Bound states of a network with five attractive vertices and four leads

The wires are AB, AD, CE, EG, FI, GH, HI of length 1; AC, BD, CF of length 2. Half-infinite leads start at B, C, E and H. A continuous ψ has the energy ∫ψ′² + Σαψ(vertex)², with α = −3/2 at D, G and I; α = −1 at F; α = −1/2 at B; α = 0 at A, C, E and H. Count the levels λ = −κ² below the continuum, and bound them.

Bounds on λ and κ are rounded outwards (lower ones down, upper ones up), and for the supersolution κ coth κℓ is rounded down and κ/sinh κℓ up. Percentages and factors come from the printed bounds, and are rounded up.

For given vertex values, named after the vertices, the least energy is approached with ψ linear on the wires and nearly constant on the leads:

5A²/2 + B² + 2C² + 2E² + F²/2 + G²/2 + 2H² + I²/2 − 2AB − AC − 2AD − BD − 2CE − CF − 2EG − 2FI − 2GH − 2HI
= (B − A − D/2)² − (1/4)(D + 6A)² + (21/2)(A − C/21)² + (83/42)(C − 42E/83 − 21F/83)² + (124/83)(E − 21F/124 − 83G/124)² + (41/124)(F − 21G/41 − 124I/41)² − (21/82)(G + 82H/21 + 2I)² + (124/21)(H + 21I/124)² − (207/124)I².

With three negative squares, there are exactly three negative levels.

Cutting every wire at its midpoint lowers all levels, and forcing ψ = 0 at a vertex's neighbours raises the lowest. Either way, each attractive vertex is left at the centre of a star, whose κ solves one equation.

vertex | cut star | pinned star
B | κ[1 + tanh(κ/2) + tanh(κ)] = 1/2, κ ≤ 0.336 | unbound: Σ1/ℓ = 3/2 ≥ 1/2
D | κ[tanh(κ/2) + tanh(κ)] = 3/2, κ ≤ 1.133 | unbound: Σ1/ℓ = 3/2 ≥ 3/2
F | κ[tanh(κ/2) + tanh(κ)] = 1, κ ≤ 0.888 | unbound: Σ1/ℓ = 3/2 ≥ 1
G, I | κ[2 tanh(κ/2)] = 3/2, κ ≤ 1.307 | unbound: Σ1/ℓ = 2 ≥ 3/2

So λ₁ ≥ −1.71. No pinned star binds, though the network does.

For given vertex values, the least energy plus κ²∫ψ² is a quadratic form. Its matrix Q has the diagonal α + κ×(leads) + Σκ coth κℓ and the off-diagonals −κ/sinh κℓ. At κ = 0.9, (κ coth κℓ, κ/sinh κℓ) is (1.256, 0.877) for ℓ = 1; (0.950, 0.306) for ℓ = 2. Rounded down and applied to (2, 2, 5, 4, 8, 40, 25, 20, 52), Q gives

A: 3.462×2 − 0.877×(2 + 4) − 0.306×5 = 0.132
B: 2.606×2 − 0.877×2 − 0.306×4 = 2.234
C: 4.056×5 − 0.306×(2 + 40) − 0.877×8 = 0.412
D: 0.706×4 − 0.877×2 − 0.306×2 = 0.458
E: 3.412×8 − 0.877×(5 + 25) = 0.986
F: 1.206×40 − 0.306×5 − 0.877×52 = 1.106
G: 1.012×25 − 0.877×(8 + 20) = 0.744
H: 3.412×20 − 0.877×(25 + 52) = 0.711
I: 1.012×52 − 0.877×(40 + 20) = 0.004

Such a positive vector with no negative row (a supersolution) makes Q positive semidefinite, so λ₁ ≥ −0.81. In general Q has one negative pivot for each level below −κ². Take the pivots from A to I.

At κ = 0.89 they are 3.44, 2.36, 3.99, 0.346, 3.20, 1.17, 0.760, 2.37, 0.0020, and at 0.889 the negative one is I's −0.0012, so −0.7921 ≤ λ₁ ≤ −0.7903.
At κ = 0.724 they are 3.15, 1.93, 3.46, 0.00047, −0.065, 23.6, 1.11, 2.30, 0.338, and at 0.723 the negative ones are D's −0.0017 and I's −0.40, so −0.5242 ≤ λ₂ ≤ −0.5227.
At κ = 0.435 they are 2.74, 1.28, 2.65, −0.666, 2.22, 0.600, 0.193, −2.30, 0.0035, and at 0.434 the negative ones are D's −0.67, H's −2.3 and I's −0.0068, so −0.18923 ≤ λ₃ ≤ −0.18835.

Against those upper bounds, κ² of the deepest cut stars overstates the binding energies by at most a factor of 2.2, a factor of 3.3 and a factor of 6.9, and the supersolution, with κ set just above the numerical ground state's, overstates the first by at most 2.5%.